Raising a lower bound with T1 and T2 operators, a few at a time: 6 electrons in 5 orbitals of carbonyl fluoride with its C–F4 bond stretched to 1.80 Å

Carbonyl fluoride (CF₂O, SMILES O=C(F)F, with its heavy atoms numbered from the left), with its C–F4 bond stretched from 1.32 to 1.80 Å. Bond lengths in Å: O–C 1.16. We keep 6 electrons in 5 localized RHF/6-31G orbitals, and freeze the other 26. Filled in the mean field: 1 = σ(C–F4), 2 = sp(O), 3 = π(O–C). Empty: 4 = π*(O–C), 5 = σ*(C–F4).

Let a_p and b_p remove an up and a down electron from orbital p, and E_pq = a_p†a_q + b_p†b_q. Then H = Σ h_pq E_pq + ½ Σ (pq|rs) (E_pq E_rs − δ_qr E_ps) is defined by these rounded integrals, with h_pq = h_qp and (pq|rs) = (qp|rs) = (rs|pq). Any others are set to zero. That can drop small repulsion integrals, apart from their mean field, which we add to h. With that and the rounding, this H is only a model of the active space. Energies are in millihartree.
h11 = −2480, h22 = −3423, h33 = −3009, h44 = −2407, h55 = −2228, h12 = 30, h15 = −152, h25 = −39, h34 = −325
(11|11) = 694, (11|22) = 228, (11|33) = 292, (11|44) = 355, (11|55) = 571, (22|22) = 888, (22|33) = 608, (22|44) = 483, (22|55) = 320, (33|33) = 608, (33|44) = 534, (33|55) = 383, (44|44) = 558, (44|55) = 449, (55|55) = 571
(12|12) = 2, (13|13) = 6, (14|14) = 16, (15|15) = 188, (23|23) = 72, (24|24) = 50, (25|25) = 20, (34|34) = 161, (35|35) = 12, (45|45) = 29
(11|15) = −114, (11|25) = −25, (11|34) = −68, (22|12) = 7, (22|15) = 56, (22|25) = 45, (22|34) = 205, (33|12) = −5, (33|15) = 83, (33|25) = 16, (33|34) = 98, (44|12) = −8, (44|15) = 106, (44|25) = 4, (44|34) = −12, (55|12) = −6, (55|15) = 7, (55|25) = −17, (55|34) = −68
(12|15) = −11, (12|25) = 4, (12|34) = 6, (13|14) = −9, (13|23) = −2, (13|24) = 3, (13|35) = 7, (13|45) = −12, (14|24) = −7, (14|35) = −11, (14|45) = 20, (15|34) = −29, (23|24) = 56, (23|45) = 3, (24|35) = 5, (24|45) = −6, (25|34) = 19, (35|45) = −14

E₀ is the lowest energy of this finite-basis H for 6 electrons with total spin 0. ⟨H⟩ is linear in the moments γ_pq = ⟨E_pq⟩ and Γ(pq|rs) = ⟨E_pq E_rs⟩ − δ_qr γ_ps, the spin-free one- and two-electron reduced density matrices (RDMs). As H is real, we can take the state to be real, with γ_pq = γ_qp and Γ(pq|rs) = Γ(rs|pq) = Γ(qp|sr). Minimizing ⟨H⟩ over all values of the moments that meet a chosen set of necessary conditions is a semidefinite program, and gives a lower bound (the variational 2-RDM method, or bootstrap).

Our operators are the excitations E_pq, the triplet excitations M_pq = √6 b_p†a_q, the singlet pairs S_pq = b_q a_p + b_p a_q, the triplet pairs T_pq = √6 a_q a_p, the hole pairs S† and T†, and c_p = √2 a_p and c†. The square roots only clear fractions. Averaging a state over all directions of its spin leaves γ and Γ unchanged, so we always do so, for trial states too. Then γ and Γ determine the averages of our operators' products, through ⟨a_p†a_q⟩ = γ_pq/2, ⟨a_p†b_r†b_s a_q⟩ = [2Γ(pq|rs) + Γ(ps|rq)]/6 and ⟨a_p†a_r†a_s a_q⟩ = [Γ(pq|rs) − Γ(ps|rq)]/6, and the same with a and b exchanged.

The N-representability conditions that we impose are:
- Sum rules, two for the number of electrons and one for the total spin: Σ γ_pp = 6, Σ_r Γ(pq|rr) = 5γ_pq and Σ_r Γ(pr|rq) = −γ_pq.
- The square O†O has ⟨O†O⟩ ≥ 0 for every real combination O of the operators in a chosen basis, so that their moment matrix ⟨A†B⟩ is positive semidefinite. It has a block for each type of operator, and the constant 1 counts as type E. Complete blocks give the P (S, T), Q (S†, T†) and G (E, M) conditions.

For a cubic operator O, the three-body terms cancel in the anticommutator {O†, O} = O†O + OO†, which we take as its square. So ⟨{O†, O}⟩ ≥ 0 is one more condition on the same moments (Erdahl). Cubic operators in the basis get blocks of their own, with entries ⟨{A†, B}⟩. The blocks Ec and Ma hold the products E_pq c_r (spin 1/2) and M_pq a_r (spin 3/2), and if complete they give the T2 condition. Sc and Ta hold S_pq c_r (spin 1/2) and T_pq a_r (spin 3/2), and give T1. Not all are independent, as S_pq c_r + S_qr c_p + S_rp c_q = 0. As in the T2′ condition, block Ec can also take linear operators L′ and L″, through ⟨(O + L′)†(O + L′) + (O + L″)(O + L″)†⟩ ≥ 0. We still write this as ⟨{O†, O}⟩, counting L′ and L″ among O's terms and marking them, as in c1′ and c1″.

This H is small enough to diagonalize, so we do that first. To make a trial state, we take the main kets of the exact lowest state, and optimize and round their amplitudes. This trial state, which we don't normalize, gives an upper bound. In its kets, pq creates the singlet pair a_p†b_q† + a_q†b_p†, and pp creates a_p†b_p†.
ψ = 1000|11 22 33⟩ − 177|22 33 55⟩ − 172|11 22 44⟩ − 33|11 22 34⟩ + 31|22 44 55⟩ + 27|15 22 33⟩ − 24|11 33 44⟩ − 24|13 22 45⟩ − 8|11 25 34⟩ − 8|11 33 55⟩ − 7|22 33 44⟩ − 6|12 33 44⟩ − 5|11 22 55⟩ + 5|22 34 55⟩ − 4|11 25 44⟩ + 4|12 33 55⟩ + 4|33 44 55⟩ + 3|11 23 45⟩ + |12 34 55⟩
Its energy is U ≈ −11347.069, and its correlation energy, counted from its first ket, is 65. The orbitals hold 1.94, 2.00, 1.94, 0.06 and 0.06 electrons. By the gap we mean U minus the lower bound, and by a gain or loss a rise or fall of the lower bound. We also use E₀ to judge our progress and decide when to stop.

We start with every linear and quadratic operator in the basis. The bound is then −11349.006.

At each step we look for single operators or small groups that would rule out the current minimizer, and shortlist them, mainly by cheap estimates that use ψ. We try each candidate by solving again, and keep the one that raises the bound most per operator. Those that we show or work through are picked afterwards: the winner, and a sample that favours large gains and violations. Choices are made before rounding, and ties or very near ties are broken arbitrarily. Gains, losses and computed bounds follow from the rounded gaps, so a very small gain or loss shows as zero. Moments, matrix entries, weights and other diagnostics are each rounded from unrounded values, so they can disagree in the last digits, or show as zero when small. Numbers are computed in floating point unless they are called proved. Proved bounds are rounded outwards, and the windows between them come from the printed numbers, as do percentages. By the minimizer we mean the optimal moments, taken near their analytic centre if they aren't unique.

The dual solution is a certificate: it writes ⟨H⟩ as the bound plus nonnegative terms, such as weighted squares. A term's slack is its value in ψ, so the slacks add up to the gap and show where the bound, or ψ, falls short. In a tight certificate, an operator's square can therefore have a large weight only if the operator nearly annihilates ψ. A certificate's split into squares isn't unique, so squares that we quote in different places can come from different splits. If a square averages to −v at the minimizer, forcing it up to zero should raise the bound by about kv²/2, where k is its stiffness. A new operator often gains more than that, since it allows other squares too. One extra solve gives the stiffness of every square: 1/k = gᵀ(∇²Φ)⁻¹g, where g is the gradient of that average with respect to the independent moments, and Φ = −μ Σ log det is the interior-point solver's barrier, summed over the blocks and scalar inequalities, at the central path's point with μ = gap/200.

Step 1. The gap is 1.937. We try 22 candidates, and show 9.
Terms with most slack, taking at most one from each block: the square of E23 + 0.34 E54 − 0.29 E13 − 0.24 E45 + … with weight 94 has 0.57; the square of M44 + 0.63 M34 + 0.54 M11 + 0.48 M33 + … with weight 70 has 0.28.
add | lowest eigenvector of the enlarged matrix | eigenvalue −v | eigenvector's square in ψ | k | kv²/2 | gain
E13c5, E31c5, E45c5 | 0.9 E31c5 − 0.3 E45c5 − 0.08 E13c5 | −0.014 | 0.0028 | 13000 | 1.3 | 0.944
E31c1, E45c1 | 0.9 E45c1 − 0.4 E31c1 | −0.014 | 0.0028 | 7700 | 0.75 | 0.799
E31c5, E45c5 | 0.9 E31c5 − 0.3 E45c5 | −0.012 | 0.0023 | 9700 | 0.70 | 0.863
M13a4 | M13a4 | −0.00058 | 0.00076 | 11000 | 0.002 | 0.003
M41a5, M43a4, M51a4 | 0.9 M43a4 + 0.4 M41a5 + 0.2 M51a4 | −0.015 | 0.0022 | 16000 | 1.8 | 1.151
M43a4, M51a4, M53a5 | 0.7 M43a4 − 0.6 M53a5 + 0.3 M51a4 | −0.024 | 0.0038 | 2400 | 0.69 | 0.956
M43a5, M51a5, M53a4 | 0.9 M51a5 + 0.3 M53a4 + 0.2 M43a5 | −0.015 | 0.0032 | 14000 | 1.6 | 0.760
S44c3, S45c1, S55c3 | 0.9 S45c1 + 0.3 S44c3 − 0.2 S55c3 | −0.019 | 0.0040 | 11000 | 2.0 | 0.860
S45c1, S55c3 | S45c1 − 0.2 S55c3 | −0.016 | 0.0030 | 4900 | 0.63 | 0.771
We keep E31c5 and E45c5.

Step 2. The gap is 1.074. We try 40 candidates, and show 7.
The minimizer has Γ(45|54) = −0.003 (0.000 in ψ; coefficient 29 in ⟨H⟩, counting every term with this moment) and Γ(11|44) = 0.116 (0.120 in ψ). For A = S45c1, B = S14c5 and C = S55c3,
⟨{A†, A}⟩ = 4 − 2γ11 − 2γ44 − 2γ55 + Γ(11|44) + Γ(11|55) + 2Γ(44|55) + 2Γ(45|54) = 0.006
⟨{A†, B}⟩ = −2 + γ11 + γ44 + γ55 − Γ(11|44) − Γ(14|41) + Γ(15|51) − Γ(44|55) − Γ(45|54) = 0.002, ⟨{B†, B}⟩ = 4 − 2γ11 − 2γ44 − 2γ55 + 2Γ(11|44) + Γ(11|55) + 2Γ(14|41) + Γ(44|55) = 0.001
⟨{A†, C}⟩ = 2Γ(13|45) = 0.073, ⟨{B†, C}⟩ = −2Γ(13|45) − 2Γ(15|43) = −0.027, ⟨{C†, C}⟩ = 8 − 4γ33 − 8γ55 + 4Γ(33|55) + 4Γ(55|55) = 0.46
So O = A − 0.7B − 0.2C has ⟨{O†, O}⟩ = −0.015, against 0.0018 in ψ.
Adding S14c5, S45c1 and S55c3 would give the enlarged matrix the lowest eigenvalue −0.0088, whose eigenvector's square has stiffness 3700, which suggests a gain of 0.14. They gain 0.117, though none of them helps alone.
Other candidates:
add | eigenvector | −v | in ψ | k | kv²/2 | gain
E13c5 | E31c5 − 0.3 E45c5 − 0.07 E13c5 | −0.0012 | 0.0018 | 59000 | 0.042 | 0.081
E31c1 | E31c5 − 0.3 E45c5 − 0.05 E31c1 | −0.00031 | 0.0013 | 440000 | 0.021 | 0.028
E35c1 | 0.7 E35c1 − 0.7 E31c5 + 0.3 E45c5 | −0.0032 | 0.0012 | 22000 | 0.11 | 0.148
E41c5 | 0.9 E31c5 + 0.4 E41c5 − 0.2 E45c5 | −0.00069 | 0.0014 | 53000 | 0.013 | 0.025
M41a5, M43a4, M51a4 | 0.9 M43a4 + 0.3 M41a5 + 0.2 M51a4 | −0.0073 | 0.00053 | 8700 | 0.23 | 0.291
M43a4, M51a4 | M43a4 + 0.1 M51a4 | −0.0064 | 0.00032 | 8500 | 0.17 | 0.141
We keep E35c1, which takes two electrons from σ(C–F4) and σ*(C–F4) and puts one into π(O–C). Since E35c1 puts an electron into the nearly full π(O–C), and its adjoint puts an electron into the nearly full σ(C–F4), both nearly annihilate ψ, and its square averages to only 0.0041 there. The new certificate has E35c1 in the square of E31c5 − 0.4 E35c1 − 0.36 E45c5, with weight 76, and its cross terms with E35c1 supply −22 of the coefficient −24 of Γ(13|45) in ⟨H⟩.

Step 3. The gap is 0.926. We try 41 candidates, and show 6.
Slack in each block or other part of the certificate, leaving out any that rounds to zero: E 0.30, M 0.20, S 0.06, S† 0.20, T† 0.05, Ec 0.12.
The minimizer has Γ(13|45) = 0.0361 (0.0329 in ψ; coefficient −24 in ⟨H⟩). For A = E31c5, B = E35c1, C = E45c5 and D = E41c2,
⟨{A†, A}⟩ = 2γ33 + Γ(11|55) + 2Γ(13|31) − Γ(33|55) = 0.01151
⟨{A†, B}⟩ = −γ33 − Γ(13|31) + Γ(15|51) − Γ(35|53) = −0.00336, ⟨{B†, B}⟩ = 2γ33 − Γ(11|33) + Γ(11|55) + 2Γ(35|53) = 0.0032
⟨{A†, C}⟩ = Γ(13|45) = 0.03614, ⟨{B†, C}⟩ = −Γ(13|45) − Γ(15|43) = −0.0130, ⟨{C†, C}⟩ = γ44 − Γ(44|55) + Γ(55|55) = 0.1163
⟨{A†, D}⟩ = −Γ(25|34) = 0.041, ⟨{B†, D}⟩ = −Γ(24|35) = −0.009, ⟨{C†, D}⟩ = Γ(15|25) = −0.009, ⟨{D†, D}⟩ = 2γ44 + Γ(11|22) + 2Γ(14|41) − Γ(22|44) = 3.75
So O = A − 0.4B − 0.35C − 0.01D has ⟨{O†, O}⟩ = −0.00056, against 0.0011 in ψ.
Adding E41c2 would give eigenvalue −0.00046 and stiffness 600000, so we expect 0.063. It gains 0.041.
Other candidates:
add | eigenvector | −v | in ψ | k | kv²/2 | gain
E13c5 | 0.9 E31c5 − 0.4 E35c1 − 0.3 E45c5 − 0.09 E13c5 | −0.0018 | 0.0016 | 32000 | 0.052 | 0.098
E35c5 | 0.7 E31c5 + 0.7 E35c1 − 0.1 E45c5 + 0.04 E35c5 | −0.00076 | 0.00058 | 42000 | 0.012 | 0.011
M31a5 | M31a5 | −0.0013 | 0.0014 | 10000 | 0.008 | 0.007
M43a4, M51a4 | M43a4 + 0.1 M51a4 | −0.0066 | 0.00032 | 6700 | 0.15 | 0.083
M43a4, M51a4, M53a5 | 0.8 M43a4 − 0.5 M53a5 + 0.2 M51a4 | −0.011 | 0.0015 | 2300 | 0.14 | 0.088
We keep E13c5, which takes two electrons from π(O–C) and σ*(C–F4) and puts one into σ(C–F4).

Step 4. The gap is 0.828. We try 43 candidates, and show 9.
(a) The minimizer has Γ(45|54) = −0.004 (0.000 in ψ; coefficient 29 in ⟨H⟩) and Γ(44|44) = 0.0608 (0.0585 in ψ). For A = M43a4, B = M53a5 and C = M51a4,
⟨{A†, A}⟩ = 3γ44 − Γ(33|44) − 2Γ(34|43) − 3Γ(44|44) = 0.001
⟨{A†, B}⟩ = −Γ(44|55) − 2Γ(45|54) = −0.003, ⟨{B†, B}⟩ = 3γ55 − Γ(33|55) − 2Γ(35|53) − 3Γ(55|55) = 0.009
⟨{A†, C}⟩ = −2Γ(13|45) − Γ(15|43) = −0.050, ⟨{B†, C}⟩ = Γ(13|45) − Γ(15|43) = 0.059, ⟨{C†, C}⟩ = 3γ55 + Γ(11|44) − 2Γ(11|55) − Γ(14|41) − Γ(15|51) − 2Γ(44|55) − Γ(45|54) = 0.35
So O = A − 0.6B + 0.2C has ⟨{O†, O}⟩ = −0.012, against 0.0020 in ψ.
Adding M43a4, M51a4 and M53a5 would give eigenvalue −0.0094 and stiffness 2100, so we expect 0.093. They gain 0.074, though none of them helps alone.
(b) The minimizer has Γ(13|45) = 0.0362 (0.0329 in ψ; coefficient −24 in ⟨H⟩). For A = E31c5, B = E45c5, C = E13c5 and D = E41c2,
⟨{A†, A}⟩ = 2γ33 + Γ(11|55) + 2Γ(13|31) − Γ(33|55) = 0.01198
⟨{A†, B}⟩ = Γ(13|45) = 0.03624, ⟨{B†, B}⟩ = γ44 − Γ(44|55) + Γ(55|55) = 0.1167
⟨{A†, C}⟩ = 2Γ(13|13) = 0.0110, ⟨{B†, C}⟩ = Γ(13|54) = 0.0013, ⟨{C†, C}⟩ = 2γ11 − Γ(11|55) + 2Γ(13|31) + Γ(33|55) = 0.24
⟨{A†, D}⟩ = −Γ(25|34) = 0.0420, ⟨{B†, D}⟩ = Γ(15|25) = −0.009, ⟨{C†, D}⟩ = 0, ⟨{D†, D}⟩ = 2γ44 + Γ(11|22) + 2Γ(14|41) − Γ(22|44) = 3.75
So O = A − 0.3B − 0.04C − 0.01D has ⟨{O†, O}⟩ = −0.00024, against 0.0011 in ψ.
Adding E41c2 would give eigenvalue −0.00050 and stiffness 590000, so we expect 0.074. It gains 0.044.
Gains from other candidates: E15c3 → 0.006; E31c2 → 0.024; E55c4 → 0.005; c4′ → 0.005; M31a5 → 0.018; M43a4 and M51a4 → 0.072; S45c1 and S55c3 → 0.050.
We keep E41c2, which takes two electrons from σ(C–F4) and sp(O) and puts one into π*(O–C). The new certificate has E41c2 in the square of E31c5 − 0.39 E35c1 − 0.35 E45c5 − 0.012 E41c2 + …, with weight 77.

Step 5. The gap is 0.784. We try 43 candidates, and show 10.
Terms with most slack: the square of E34 − 0.59 E11 − 0.57 E55 + 1.12 + … with weight 194 has 0.15; the square of M44 + 0.98 M11 + 0.78 M33 + 0.66 M21 + … with weight 42 has 0.09.
(a) The minimizer has Γ(45|54) = −0.004 (0.000 in ψ; coefficient 29 in ⟨H⟩) and γ55 = 0.0664 (0.0647 in ψ). For A = S45c1 and B = S55c3,
⟨{A†, A}⟩ = 4 − 2γ11 − 2γ44 − 2γ55 + Γ(11|44) + Γ(11|55) + 2Γ(44|55) + 2Γ(45|54) = 0.0052
⟨{A†, B}⟩ = 2Γ(13|45) = 0.072, ⟨{B†, B}⟩ = 8 − 4γ33 − 8γ55 + 4Γ(33|55) + 4Γ(55|55) = 0.46
So O = A − 0.2B has ⟨{O†, O}⟩ = −0.0052, against 0.0031 in ψ.
Adding S45c1 and S55c3 would give eigenvalue −0.0058 and stiffness 4100, so we expect 0.069. They gain 0.050, though neither helps alone.
(b) The minimizer has Γ(44|44) = 0.0608 (0.0585 in ψ). For A = M43a4 and B = M51a4,
⟨{A†, A}⟩ = 3γ44 − Γ(33|44) − 2Γ(34|43) − 3Γ(44|44) = 0.0008
⟨{A†, B}⟩ = −2Γ(13|45) − Γ(15|43) = −0.049, ⟨{B†, B}⟩ = 3γ55 + Γ(11|44) − 2Γ(11|55) − Γ(14|41) − Γ(15|51) − 2Γ(44|55) − Γ(45|54) = 0.35
So O = A + 0.1B has ⟨{O†, O}⟩ = −0.0055, against 0.00070 in ψ.
Adding M43a4 and M51a4 would give eigenvalue −0.0060 and stiffness 6100, so we expect 0.11. They gain 0.070, though neither helps alone.
(c) The minimizer has Γ(45|54) = −0.004 (0.000 in ψ; coefficient 29 in ⟨H⟩) and Γ(44|44) = 0.0608 (0.0585 in ψ). For A = M43a4, B = M53a5 and C = M51a4,
⟨{A†, A}⟩ = 3γ44 − Γ(33|44) − 2Γ(34|43) − 3Γ(44|44) = 0.001
⟨{A†, B}⟩ = −Γ(44|55) − 2Γ(45|54) = −0.003, ⟨{B†, B}⟩ = 3γ55 − Γ(33|55) − 2Γ(35|53) − 3Γ(55|55) = 0.008
⟨{A†, C}⟩ = −2Γ(13|45) − Γ(15|43) = −0.049, ⟨{B†, C}⟩ = Γ(13|45) − Γ(15|43) = 0.059, ⟨{C†, C}⟩ = 3γ55 + Γ(11|44) − 2Γ(11|55) − Γ(14|41) − Γ(15|51) − 2Γ(44|55) − Γ(45|54) = 0.35
So O = A − 0.7B + 0.2C has ⟨{O†, O}⟩ = −0.013, against 0.0028 in ψ.
Adding M43a4, M51a4 and M53a5 would give eigenvalue −0.0094 and stiffness 2100, so we expect 0.093. They gain 0.073, though none of them helps alone.
Gains from other candidates: E23c5 → 0.020; E31c2 → 0.018; E35c5 → 0.016; E41c5 → 0.005; M11a3 and M51a3 → 0.053; M31a5 → 0.014; S23c1, S45c1 and S55c3 → 0.070.
We keep M43a4 and M51a4.

Step 6. The gap is 0.714. We try 51 candidates, and show 7.
Gains from some candidates: E35c5 → 0.026; E45c1 → 0.007; M11a3 and M51a3 → 0.054; M22a3 → 0.004; M31a5 → 0.015; M53a5 → 0.003; S22c4 and S33c4 → 0.010.
A larger group can help where its members can't. So when progress is slow, we may also add many of a block's operators at once, and repeatedly drop those that the certificate needs least. Of the groups along the way that are small enough for one step (never over 14) and keep over 15% of the gain that the pruning starts with, we take the one that gains most per operator. Blocks that are hardly violated or lack fewer than four operators are left out. A dash means that the operators added gain too little to be worth pruning, or that pruning left no such group. In block Ec the pruning starts from only 64 of the missing operators.
block | lowest eigenvalue if complete | missing operators | gain from all | group left by pruning | its gain | per operator
Ec | −0.0052 | 130 | 0.663 | – | – | –
Ma | −0.0049 | 48 | 0.518 | M12a3, M22a3, M24a5, M31a2, M41a5, M52a4 | 0.164 | 0.027
Sc | −0.0060 | 50 | 0.441 | S11c2, S11c5, S15c2, S22c1, S22c5, S44c1, S55c1 | 0.137 | 0.020
We keep M12a3, M22a3, M24a5, M31a2, M41a5 and M52a4.

Step 7. The gap is 0.550. We try 51 candidates, and show 10.
Slack by part: E 0.26, M 0.04, S 0.03, S† 0.12, T† 0.01, Ec 0.01, Ma 0.08.
Terms with most slack: the square of E34 − 0.5 E11 − 0.48 E55 + 1.02 + … with weight 240 has 0.13; the square of M41a5 + 0.98 M22a3 − 0.48 M43a4 + 0.08 M31a2 + … with weight 86 has 0.06.
(a) The minimizer has Γ(33|55) = 0.127 (0.123 in ψ) and Γ(34|55) = −0.0033 (−0.0013 in ψ; coefficient −136 in ⟨H⟩). For A = M31a5, B = M41a5 and C = M31a2,
⟨{A†, A}⟩ = 3γ33 − 2Γ(11|33) + Γ(11|55) − Γ(13|31) − Γ(15|51) − 2Γ(33|55) − Γ(35|53) = 0.00028
⟨{A†, B}⟩ = 3γ34 − 2Γ(11|34) − Γ(13|41) − 2Γ(34|55) − Γ(35|54) = 0.00007, ⟨{B†, B}⟩ = 3γ44 − 2Γ(11|44) + Γ(11|55) − Γ(14|41) − Γ(15|51) − 2Γ(44|55) − Γ(45|54) = 0.0013
⟨{A†, C}⟩ = Γ(11|25) − Γ(12|51) − Γ(23|35) − 2Γ(25|33) = 0.0096, ⟨{B†, C}⟩ = −Γ(23|45) − 2Γ(25|43) = −0.008, ⟨{C†, C}⟩ = 3γ33 + Γ(11|22) − 2Γ(11|33) − Γ(12|21) − Γ(13|31) − 2Γ(22|33) − Γ(23|32) = 0.18
So O = A − 0.4B − 0.07C has ⟨{O†, O}⟩ = −0.00048, against 0.0014 in ψ.
Adding M31a5 would give eigenvalue −0.00075 and stiffness 8200, so we expect 0.002. It gains 0.016.
(b) The minimizer has Γ(11|44) = 0.1230 (0.1201 in ψ). For A = M41a5, B = M43a4, C = M31a2 and D = M42a5,
⟨{A†, A}⟩ = 3γ44 − 2Γ(11|44) + Γ(11|55) − Γ(14|41) − Γ(15|51) − 2Γ(44|55) − Γ(45|54) = 0.00134
⟨{A†, B}⟩ = Γ(13|54) − Γ(14|53) = 0.00229, ⟨{B†, B}⟩ = 3γ44 − Γ(33|44) − 2Γ(34|43) − 3Γ(44|44) = 0.0070
⟨{A†, C}⟩ = −Γ(23|45) − 2Γ(25|43) = −0.0083, ⟨{B†, C}⟩ = 0, ⟨{C†, C}⟩ = 3γ33 + Γ(11|22) − 2Γ(11|33) − Γ(12|21) − Γ(13|31) − 2Γ(22|33) − Γ(23|32) = 0.179
⟨{A†, D}⟩ = −2Γ(12|44) + Γ(12|55) − Γ(14|42) − Γ(15|52) = −0.0086, ⟨{B†, D}⟩ = Γ(23|54) − Γ(24|53) = −0.0013, ⟨{C†, D}⟩ = Γ(13|45) + 2Γ(15|43) = −0.009, ⟨{D†, D}⟩ = 3γ44 − 2Γ(22|44) + Γ(22|55) − Γ(24|42) − Γ(25|52) − 2Γ(44|55) − Γ(45|54) = 0.185
So O = A − 0.3B + 0.05C + 0.05D has ⟨{O†, O}⟩ = −0.00019, against 0.00057 in ψ.
Adding M42a5 would give eigenvalue −0.00036 and stiffness 270000, so we expect 0.017. It gains 0.029.
Gains from other candidates: E31c2 → 0.004; M11a3 and M51a3 → 0.038; M11a3, M51a3 and M53a5 → 0.038; M21a4 → 0.007; M51a3 → 0.014; M53a5 → 0.008; M54a5 → 0.001; S22c1 and S55c1 → 0.001.
We keep M42a5, which takes two electrons from sp(O) and σ*(C–F4) and puts one into π*(O–C).

Step 8. The gap is 0.521. We try 48 candidates, and show 9.
add | eigenvector | −v | in ψ | k | kv²/2 | gain
E31c2 | 0.9 E31c5 − 0.3 E35c1 − 0.3 E45c5 − 0.05 E31c2 + … | −0.00028 | 0.00056 | 100000 | 0.004 | 0.003
M11a3 | 0.7 M43a4 + 0.5 M22a3 − 0.4 M11a3 − 0.4 M41a5 + … | −0.00090 | 0.00064 | 14000 | 0.006 | 0.009
M11a3, M31a5, M51a3 | 0.8 M11a3 + 0.4 M41a5 − 0.3 M22a3 − 0.3 M31a5 + … | −0.0023 | 0.00028 | 9200 | 0.024 | 0.037
M11a3, M51a3 | 0.8 M11a3 − 0.4 M22a3 + 0.4 M41a5 − 0.3 M43a4 + … | −0.0021 | 0.00017 | 10000 | 0.022 | 0.033
M23a5 | 0.9 M22a3 − 0.4 M43a4 − 0.06 M51a4 − 0.04 M23a5 + … | −0.00024 | 0.00011 | 420000 | 0.012 | 0.023
M31a5 | 0.7 M31a5 − 0.6 M41a5 − 0.5 M22a3 − 0.08 M31a2 + … | −0.00053 | 0.00055 | 9500 | 0.001 | 0.009
M51a3 | 0.9 M43a4 + 0.3 M41a5 + 0.1 M51a4 + 0.005 M51a3 + … | −0.00012 | 0.000035 | 3200000 | 0.023 | 0.017
M53a5 | 0.6 M43a4 − 0.5 M53a5 + 0.5 M22a3 − 0.4 M41a5 + … | −0.0011 | 0.00064 | 7600 | 0.005 | 0.009
S22c1, S55c1 | S55c1 + 0.014 S22c1 | −0.0010 | 0.0012 | 2600 | 0.001 | 0.002
We keep M23a5, which takes two electrons from π(O–C) and σ*(C–F4) and puts one into sp(O).

Step 9. The gap is 0.498. We try 49 candidates, and show 10.
add | eigenvector | −v | in ψ | k | kv²/2 | gain
E31c1 | 0.9 E31c5 − 0.3 E35c1 − 0.3 E45c5 − 0.015 E31c1 + … | −0.000014 | 0.00055 | 180000 | <0.001 | 0.000
E31c2 | 0.9 E31c5 − 0.4 E35c1 − 0.3 E45c5 − 0.04 E31c2 + … | −0.00017 | 0.00048 | 140000 | 0.002 | 0.002
E45c1 | 0.9 E31c5 − 0.3 E35c1 − 0.3 E45c5 − 0.08 E45c1 + … | −0.000060 | 0.00054 | 160000 | <0.001 | 0.000
M11a4, M31a5, M53a5 | 0.7 M31a5 − 0.4 M53a5 + 0.3 M11a4 − 0.3 M41a5 + … | −0.0018 | 0.00065 | 12000 | 0.019 | 0.027
M21a3 | 0.9 M41a5 + 0.3 M22a3 + 0.2 M21a3 − 0.1 M43a4 + … | −0.000074 | 0.00052 | 130000 | <0.001 | 0.002
M32a5 | 0.7 M41a5 + 0.6 M22a3 − 0.2 M43a4 − 0.2 M32a5 + … | −0.00018 | 0.00050 | 140000 | 0.002 | 0.007
M51a3 | 0.9 M43a4 + 0.3 M41a5 + 0.1 M51a4 + 0.005 M51a3 + … | −0.00013 | 0.000041 | 3300000 | 0.028 | 0.016
M53a5 | 0.6 M43a4 − 0.5 M41a5 + 0.5 M22a3 − 0.4 M53a5 + … | −0.00061 | 0.00054 | 12000 | 0.002 | 0.007
M54a5 | 0.9 M43a4 + 0.3 M41a5 + 0.2 M54a5 + 0.2 M51a4 + … | −0.00018 | 0.00030 | 38000 | 0.001 | 0.002
S22c1, S55c1 | S55c1 + 0.013 S22c1 | −0.00078 | 0.0012 | 2600 | 0.001 | 0.001
We keep M51a3, which takes two electrons from σ(C–F4) and π(O–C) and puts one into σ*(C–F4). The new certificate has M51a3 in the square of M43a4 − 0.25 M22a3 + 0.2 M41a5 + 0.005 M51a3 + …, with weight 129.

Step 10. The gap is 0.482. We try 48 candidates, and show 7.
add | eigenvector | −v | in ψ | k | kv²/2 | gain
E31c2 | 0.9 E31c5 − 0.4 E35c1 − 0.3 E45c5 − 0.04 E31c2 + … | −0.00017 | 0.00047 | 110000 | 0.002 | 0.002
E32c1 | 0.8 E31c5 − 0.4 E35c1 − 0.3 E45c5 + 0.03 E32c1 + … | −0.00011 | 0.00050 | 98000 | 0.001 | 0.001
E45c1 | 0.9 E31c5 − 0.3 E35c1 − 0.3 E45c5 − 0.08 E45c1 + … | −0.000064 | 0.00053 | 130000 | <0.001 | 0.001
M11a3 | 0.8 M11a3 + 0.4 M41a5 − 0.4 M22a3 − 0.2 M43a4 + … | −0.0019 | 0.00016 | 11000 | 0.020 | 0.020
M22a5 | M22a5 | −0.00045 | 0.00040 | 15000 | 0.002 | 0.002
M53a5 | 0.7 M53a5 + 0.5 M41a5 − 0.4 M22a3 − 0.2 M43a4 + … | −0.0014 | 0.00029 | 7100 | 0.007 | 0.020
S22c1, S55c1 | S55c1 + 0.013 S22c1 | −0.00065 | 0.0012 | 2700 | 0.001 | 0.001
We keep M11a3, which takes two electrons from σ(C–F4) and π(O–C) and puts one into σ(C–F4). To see why M11a3 and M51a3 go together, note that M11a3|15 22 33⟩ = −M51a3|11 22 33⟩. These kets have amplitudes 27 and 1000 in ψ, so they cancel in M11a3 + 0.027 M51a3. Its square averages to 0.00031 in ψ, against 0.0044 for M11a3 alone. The new certificate has M11a3 in the square of M11a3 − 0.37 M43a4 + 0.28 M22a3 + 0.16 M41a5 + 0.03 M51a3 + …, with weight 29, and its cross terms with M11a3 supply −18 of the coefficient −22 of Γ(14|53) in ⟨H⟩.

Step 11. The gap is 0.462. We try 47 candidates, and show 8.
add | eigenvector | −v | in ψ | k | kv²/2 | gain
E15c3 | 0.8 E31c5 − 0.5 E35c1 − 0.3 E45c5 − 0.023 E15c3 + … | −0.000086 | 0.00049 | 330000 | 0.001 | 0.002
E23c5 | 0.8 E31c5 − 0.5 E35c1 − 0.3 E45c5 + 0.03 E23c5 + … | −0.00013 | 0.00041 | 320000 | 0.003 | 0.003
E31c2 | 0.8 E31c5 − 0.5 E35c1 − 0.3 E45c5 − 0.04 E31c2 + … | −0.00022 | 0.00049 | 250000 | 0.006 | 0.005
E32c1 | 0.8 E31c5 − 0.5 E35c1 − 0.3 E45c5 + 0.04 E32c1 + … | −0.00017 | 0.00054 | 200000 | 0.003 | 0.003
M13a5, M33a4 | 0.8 M33a4 − 0.6 M11a3 − 0.1 M43a4 + 0.1 M13a5 + … | −0.0012 | 0.00009 | 7300 | 0.005 | 0.009
M21a3 | 0.8 M11a3 − 0.5 M21a3 − 0.2 M41a5 − 0.2 M43a4 + … | −0.00055 | 0.0016 | 13000 | 0.002 | 0.008
M21a4 | 0.8 M41a5 + 0.5 M22a3 − 0.4 M11a3 + 0.04 M21a4 + … | −0.00022 | 0.00040 | 280000 | 0.007 | 0.015
S11c2, S55c2 | S55c2 + 0.2 S11c2 | −0.00077 | 0.0046 | 1200 | <0.001 | 0.000
We keep M21a4, which takes two electrons from σ(C–F4) and π*(O–C) and puts one into sp(O).

Step 12. The gap is 0.447. We try 63 candidates, and show 6.
Gains from some candidates: E31c2 → 0.006; M11a4 → 0.007; M14a5 and M54a5 → 0.011; M21a3 → 0.009; M54a5 → 0.009; S11c2, S45c3 and S55c2 → 0.000.
We again add many operators at once and prune them. In block Ec the pruning starts from only 64 of the missing operators.
block | lowest eigenvalue if complete | missing operators | gain from all | group left by pruning | its gain | per operator
Ec | −0.0051 | 130 | 0.396 | – | – | –
Ma | −0.0051 | 37 | 0.251 | M11a4, M12a5, M13a4, M13a5, M14a5, M23a4, M31a4, M31a5, M32a4, M34a5, M42a3, M44a5, M51a2, M53a4 | 0.077 | 0.0055
Sc | −0.0040 | 50 | 0.189 | S11c2, S11c3, S11c4, S11c5, S22c1, S33c2, S33c5, S34c5, S35c1, S44c1, S44c2, S44c5, S55c1, S55c2 | 0.049 | 0.0035
We keep M21a3, which takes two electrons from σ(C–F4) and π(O–C) and puts one into sp(O).

In tables, O combines the new operators, and perhaps some already in the basis, so that its square has a negative average at the minimizer.

Steps 13 to 18, showing only what we keep:
step | gap | add | O | ⟨{O†, O}⟩ | in ψ | gain
13 | 0.438 | M11a4, M13a5, M14a5, M33a4, M41a2 | M33a4 − 0.7 M11a4 + 0.24 M13a5 + 0.01 M14a5 − 0.005 M41a2 | −0.0012 | 0.00036 | 0.051
14 | 0.387 | M31a5 | M31a5 − 0.5 M33a4 − 0.3 M11a3 − 0.01 M41a2 | −0.00065 | 0.00033 | 0.032
15 | 0.355 | M32a5 | (no short one found with round coefficients and a sizeable violation) | – | – | 0.008
16 | 0.347 | M22a4 | M33a4 + 0.24 M22a4 + 0.14 M13a5 − 0.02 M21a4 − 0.004 M14a5 | −0.000027 | 0.000038 | 0.005
17 | 0.342 | M52a3 | (no short one found with round coefficients and a sizeable violation) | – | – | 0.005
18 | 0.337 | M12a4 | (no short one found with round coefficients and a sizeable violation) | – | – | 0.010

Step 19. The gap is 0.327. We try 12 candidates, and show 5.
Slack by part: E 0.169, M 0.015, S 0.012, S† 0.049, T† 0.009, Ma 0.073.
Terms with most slack: the square of E34 − 0.31 E15 − 0.26 E55 + 0.74 + … with weight 246 has 0.11; the square of M22a4 + 0.52 M11a4 − 0.46 M31a5 + 0.43 M33a4 + … with weight 81 has 0.033.
Gains from some candidates: M11a5, M31a3, M31a4, M43a5 and M51a5 → 0.024; M11a5, M31a3, M31a4 and M51a5 → 0.010; S11c5, S34c1, S44c1, S55c1 and S55c2 → 0.010; S11c5, S45c3 and S55c1 → 0.003; S13c4, S33c5, S35c4 and S44c1 → 0.002.
We again add many operators at once and prune them. In block Ec the pruning starts from only 64 of the missing operators.
block | lowest eigenvalue if complete | missing operators | gain from all | group left by pruning | its gain | per operator
Ec | −0.0027 | 130 | 0.276 | E11c5, E13c4, E15c1, E15c5, E33c5, E34c1, E34c2, E34c5, E35c4, E43c2, E44c5, c1′, c5′, c1″ | 0.026 | 0.0019
Ma | −0.0037 | 26 | 0.131 | M12a5, M13a4, M21a5, M23a4, M31a4, M32a4, M34a5, M42a3, M42a4, M43a5, M44a5, M51a2, M51a5, M53a4 | 0.055 | 0.0039
Sc | −0.0027 | 50 | 0.099 | S11c5, S22c1, S22c5, S25c1, S44c1, S55c1, S55c2 | 0.036 | 0.0051
We keep S11c5, S22c1, S22c5, S25c1, S44c1, S55c1 and S55c2.

Steps 20 to 22, showing only what we keep:
step | gap | add | O | ⟨{O†, O}⟩ | in ψ | gain
20 | 0.291 | S45c3 | S55c1 + 0.5 S11c5 − 0.3 S45c3 + 0.03 S55c2 − 0.02 S22c5 + 0.01 S22c1 | −0.00012 | 0.00050 | 0.007
21 | 0.284 | S12c5 | (no short one found with round coefficients and a sizeable violation) | – | – | 0.008
22 | 0.276 | S13c4 | (no short one found with round coefficients and a sizeable violation) | – | – | 0.004

Step 23. The gap is 0.272. We try 22 candidates, and show 5.
Gains from some candidates: M11a5, M31a3 and M31a4 → 0.000; S11c2 → 0.003; S33c1 and S34c1 → 0.002; S33c5, S35c4 and S44c5 → 0.006; S34c5 → 0.001.
We again add many operators at once and prune them. In block Ec the pruning starts from only 64 of the missing operators.
block | lowest eigenvalue if complete | missing operators | gain from all | group left by pruning | its gain | per operator
Ec | −0.0024 | 130 | 0.221 | – | – | –
Ma | −0.0024 | 26 | 0.079 | M12a5, M21a5, M23a4, M31a4, M32a4, M33a5, M34a5, M42a3, M43a5, M44a5, M51a2, M53a4 | 0.037 | 0.0031
Sc | −0.0020 | 40 | 0.044 | S11c2, S33c2, S34c2, S44c2 | 0.011 | 0.0028
We keep M12a5, M21a5, M23a4, M31a4, M32a4, M33a5, M34a5, M42a3, M43a5, M44a5, M51a2 and M53a4.

Step 24. The gap is 0.235. We try 38 candidates, and show 7.
Gains from some candidates: M11a5, M13a4, M31a3, M41a3 and M51a5 → 0.018; M11a5, M31a3, M41a3 and M51a5 → 0.014; M13a4 and M31a3 → 0.005; M31a3, M41a3 and M51a5 → 0.010; M52a5 → 0.002; S14c3, S23c4, S44c2 and S44c5 → 0.006; S33c2 and S44c2 → 0.005.
We again add many operators at once and prune them. In block Ec the pruning starts from only 64 of the missing operators.
block | lowest eigenvalue if complete | missing operators | gain from all | group left by pruning | its gain | per operator
Ec | −0.0019 | 130 | 0.184 | – | – | –
Ma | −0.00061 | 14 | 0.042 | M11a2, M22a5, M31a3, M41a3, M42a4, M51a5, M52a5 | 0.035 | 0.0050
Sc | −0.00057 | 40 | 0.021 | S33c2, S34c2, S44c2 | 0.007 | 0.0023
We keep M11a2, M22a5, M31a3, M41a3, M42a4, M51a5 and M52a5.

At steps 9, 20 and 22 we also tried adding many operators at once and pruning them, but got no better small group. With 58 operators added, the bound is −11347.269 and the gap is 0.200. We stop here to keep the program small.

To judge what completing one block would gain, we can add up kv²/2 over the negative eigenvectors that it would have at the last minimizer:
block | lowest eigenvalue | Σ kv²/2 | gain
Ec | −0.0013 | 0.20 | 0.149
Ma | −0.00020 | 0.002 | 0.007
Sc | −0.00024 | 0.008 | 0.014
Ta | 0 | 0 | 0.000
Completing every cubic block would leave a gap of 0.050.

The sum-of-squares certificate for the conditions that we chose, rounded to rational numbers and verified in exact arithmetic, proves E₀ ≥ −11347.270. These are some of its main squares:
weight | operator | slack
224 | S11† − 0.28 S15† + 0.17 S55† + 0.14 S12† + … | 0.015
136 | S33† + 0.31 S34† − 0.19 S15† + 0.16 S44† + … | 0.003
123 | M11a4 + 0.35 M33a4 + 0.33 M22a4 + 0.31 M11a3 + … | 0.009
84 | M22a5 + 0.75 M33a5 − 0.3 M21a5 + 0.28 M23a4 + … | 0.004
46 | M44a5 − 0.59 M32a4 − 0.47 M51a5 + 0.46 M52a5 + … | 0.015
25 | M33a5 + 0.62 M42a4 + 0.48 M51a5 + 0.43 M32a4 + … | 0.004
Note that S11†|22 33 55⟩ = S55†|11 22 33⟩. These kets have amplitudes −177 and 1000 in ψ, so they cancel in S11† + 0.18 S55†. Its square averages to 0.0002 in ψ, against 0.12 for S11† alone.
Note that S33†|11 22 44⟩ = S44†|11 22 33⟩. These kets have amplitudes −172 and 1000 in ψ, so they cancel in S33† + 0.17 S44†. Its square averages to 0.0004 in ψ, against 0.11 for S33† alone.
Since M21a5 puts an electron into the nearly full sp(O), and its adjoint puts an electron into the nearly full σ(C–F4), both nearly annihilate ψ, and its square averages to only 0.0039 there.

With the trial state, we have proved −11347.270 ≤ E₀ ≤ −11347.069, a window of 0.201, or 0.31% of ψ's correlation energy. Our earlier diagonalization gave E₀ ≈ −11347.104, so the lower bound is off by 0.166 and the upper by 0.035.